The bottom of a frustrated band on an infinite decorated chain of four sites per cell

The operator cᵢ† puts a particle on site i. H is the sum of h over all shifts of the site numbers by multiples of 4. Enclose the lowest one-particle energy E₀ for
  (a) h = (−2c₁†c₂ − 2c₁†c₃ + 2c₃†c₄ − 2c₃†c₅ + 2c₃†c₆ + 2c₃†c₇ − c₄†c₇ − 2c₄†c₈ + h.c.) + c₂†c₂ + c₃†c₃
  (b) h = (−c₁†c₂ − c₁†c₃ + c₃†c₄ − c₃†c₅ + c₃†c₆ − c₃†c₇ + c₄†c₇ + c₄†c₈ + h.c.) + 2c₄†c₄
  (c) h = (2c₁†c₂ + 2c₁†c₃ − 2c₃†c₄ − c₃†c₅ − 2c₃†c₆ − 2c₃†c₇ + 2c₄†c₇ − c₄†c₈ + h.c.)
  (d) h = (c₁†c₂ + c₁†c₃ + c₃†c₄ + c₃†c₅ − 2c₃†c₆ + c₃†c₇ + c₄†c₇ + c₄†c₈ + h.c.) + c₄†c₄

Bounds are rounded outwards (lower ones down, upper ones up). Percentages come from the rounded numbers as printed.

(a) For amplitudes that gain a phase z = exp(ik) per cell, H becomes
  [0, −2, −2 − 2z⁻¹, 0]
  [−2, 1, 2z⁻¹, 0]
  [−2 − 2z, 2z, 1 + 2z + 2z⁻¹, 2 − z⁻¹]
  [0, 0, 2 − z, −2z − 2z⁻¹]
Making every hopping negative can only lower E₀, as replacing ψ by |ψ| shows. The least ratio Hψ/ψ of any positive ψ is then a lower bound (Barta). With all hoppings negative and z = 1, (5, 3, 9, 7) goes to (−42, −25, −74, −55), so E₀ ≥ −42/5 = −8.4.

With the true signs, and x = cos k in [−1, 1], the leading minors of H + 4.9 are
  4.9
  24.91
  68.44x + 96.169 ≥ 27.729, least at x = −1
  −273.76x² + 50.32x + 346.6781 ≥ 22.5981, least at x = −1
The last is never negative and the others are positive, so by Sylvester's criterion E₀ ≥ −4.9. But det(H + 4.8) = −259.84x² + 52.48x + 306.4256 is −5.8944 at x = −1, so a level lies below −4.8.

Hence −4.9 ≤ E₀ ≤ −4.8, a gap of 1.9% of the upper bound's depth below the spectrum's mean (at 1/2). Numerically (uncertified) E₀ ≈ −4.8215, so the lower bound has 79% of the slack.

(b) Now H(z) is
  [0, −1, −1 − z⁻¹, 0]
  [−1, 0, z⁻¹, 0]
  [−1 − z, z, −z − z⁻¹, 1 + z⁻¹]
  [0, 0, 1 + z, 2 + z + z⁻¹]
With all hoppings negative and z = 1, (5, 4, 9, 4) goes to (−22, −14, −40, −18), so E₀ ≥ −9/2 = −4.5.

With the true signs, the leading minors of H + 3.7 are
  3.7
  12.69
  −30.78x + 37.853 ≥ 7.073, least at x = 1
  −61.56x² − 125.12x + 190.3821 ≥ 3.7021, least at x = 1
So E₀ ≥ −3.7. But det(H + 3.6) = −58.24x² − 118.48x + 167.9136 is −8.8064 at x = 1, so a level lies below −3.6.

Hence −3.7 ≤ E₀ ≤ −3.6, a gap of 2.4% of the upper bound's depth below the spectrum's mean (at 1/2). Numerically E₀ ≈ −3.6718, so the upper bound has 72% of the slack.

(c) Now H(z) is
  [0, 2, 2 − z⁻¹, 0]
  [2, 0, −2z⁻¹, 0]
  [2 − z, −2z, −2z − 2z⁻¹, −2 + 2z⁻¹]
  [0, 0, −2 + 2z, −z − z⁻¹]
With all hoppings negative and z = 1, (4, 3, 9, 6) goes to (−33, −26, −78, −48), so E₀ ≥ −26/3 ≥ −8.67.

With the true signs, the leading minors of H + 5.4 are
  5.4
  25.16
  −95.04x + 95.264 ≥ 0.224, least at x = 1
  190.08x² − 502.464x + 313.1456 ≥ 0.7616, least at x = 1
So E₀ ≥ −5.4. But det(H + 5.3) = 182.32x² − 466.382x + 273.5581 is −10.5039 at x = 1, so a level lies below −5.3.

Hence −5.4 ≤ E₀ ≤ −5.3, a gap of 1.9% of the upper bound's depth below the spectrum's mean (at 0). Numerically E₀ ≈ −5.3936, so the upper bound has 94% of the slack.

(d) Now H(z) is
  [0, 1, 1 + z⁻¹, 0]
  [1, 0, −2z⁻¹, 0]
  [1 + z, −2z, z + z⁻¹, 1 + z⁻¹]
  [0, 0, 1 + z, 1 + z + z⁻¹]
With all hoppings negative and z = 1, (1, 1, 2, 1) goes to (−5, −5, −10, −5), so E₀ ≥ −5.

With the true signs, the leading minors of H + 3.4 are
  3.4
  10.56
  10.32x + 11.504 ≥ 1.184, least at x = −1
  20.64x² + 47.296x + 29.4976 ≥ 2.8416, least at x = −1
So E₀ ≥ −3.4. But det(H + 3.3) = 18.36x² + 37.368x + 18.2191 is −0.7889 at x = −1, so a level lies below −3.3.

Hence −3.4 ≤ E₀ ≤ −3.3, a gap of 2.8% of the upper bound's depth below the spectrum's mean (at 1/4). Numerically E₀ ≈ −3.3234, so the lower bound has 77% of the slack.